Particular solutions in a notched heptagon

The vertices are A(1, 0), B(5, 0), C(8, 3), D(5, 6), E(4, 3), F(3, 5) and G(0, 2), anticlockwise. Enclose the lowest eigenvalues of the continuum −∇² with hard walls.

Bounds are rounded outwards (lower ones down, upper ones up), and the relative error ε is rounded up.

In polar coordinates about a corner, with θ = 0 on the next side and continuous across the polygon, write [ν] = J_ν(1.02r) sin νθ. If ν is a multiple of 180°/angle, this vanishes on both adjacent sides. The sum u of the terms below solves −∇²u = 1.02²u exactly, and is fitted to be small on the walls. Every fit starts from an accurate finite-element estimate of the level.

corner | angle | terms | r, θ at (3.5, 1.5) | value there
A | 116.57° | 1.51[1.544] − 2.63[3.088] | 2.915, 31.0° | −0.2031
B | 135° | −0.07[4/3] + 1.99[8/3] − 0.17[4] | 2.121, 90.0° | −0.4133
C | 90° | 0.39[2] + 0.84[4] | 4.743, 63.4° | −0.2751
D | 63.43° | 2.35[2.838] | 4.743, 0.0° | 0
E | 315° | 1.5[4/7] − 0.16[8/7] − 0.26[12/7] + 0.43[16/7] − 0.29[20/7] − 0.73[24/7] | 1.581, 135.0° | 0.8533
F | 71.57° | 1.25[2.515] | 3.536, 53.1° | 0.4129
G | 108.43° | 1.67[1.660] − 0.23[3.320] | 3.536, 55.3° | 0.6306

side | u at its midpoint, corner by corner | proved bound on its size along the side
AB | −0.296 − 0.306 + 0.248 + 0.369 = 0.015 | 0.058
BC | −0.572 + 0.831 + 0.427 − 0.209 − 0.493 = −0.016 | 0.071
CD | 0.242 + 0.565 − 0.178 − 0.374 − 0.259 = −0.004 | 0.027
DE | −0.6390 + 0.5442 + 0.3265 − 0.1638 − 0.0639 = 0.0040 | 0.020
EF | −0.1545 + 0.1326 + 0.2911 − 0.4839 + 0.2247 = 0.0100 | 0.017
FG | 1.3791 − 0.4645 − 0.0590 − 0.9782 + 0.1271 = 0.0045 | 0.019
GA | −0.4385 + 0.0164 + 0.3980 − 0.1592 + 0.2005 = 0.0172 | 0.019

On the disc of radius 1.5 about (3.5, 1.5), the angular mean of u is 1.005 J₀(1.02r), whose square integrates to 1.005²π×1.5²(J₀² + J₁²), with J₀ = 0.495 and J₁ = 0.562 at the rim. So ‖u‖ ≥ 2.00. Then ε = (wall maximum)√area/‖u‖ ≤ 0.071√27/2.00 ≤ 0.19, and Moler–Payne puts a level between 1.02²/(1 ± ε), in [0.87, 1.29]. It is λ₁, since finite elements prove λ₂ ≥ 1.57. Longer sums, with the wavenumber refitted, give:

terms | relative error ε | lower | upper | time
24 | 0.026 | 1.018 | 1.073 | 0.4 s
32 | 0.0012 | 1.0443 | 1.0469 | 0.5 s
40 | 0.00020 | 1.04538 | 1.04581 | 0.6 s
48 | 2.1×10⁻⁵ | 1.045572 | 1.045617 | 0.8 s

With one corner left out and all 40 terms placed at the others, ε is useless without E (ν = 4/7), 0.042 without B (ν = 4/3), 0.014 without A (ν = 1.544), 0.0077 without G (ν = 1.660), 0.00077 without F (ν = 2.515), 0.00021 without D (ν = 2.838) and 0.00013 without C (ν = 2).

Higher levels are enclosed in the same way, and numbered by finite-element bounds on their neighbours.

level | the one before ≤ | the next ≥ | ε, 48 terms | enclosure
2 | 1.05 | 2.41 | 2.3×10⁻⁵ | 1.586145 to 1.586219
3 | 1.59 | 3.13 | 6.3×10⁻⁵ | 2.44274 to 2.44306
4 | 2.45 | 3.57 | 0.00012 | 3.19506 to 3.19584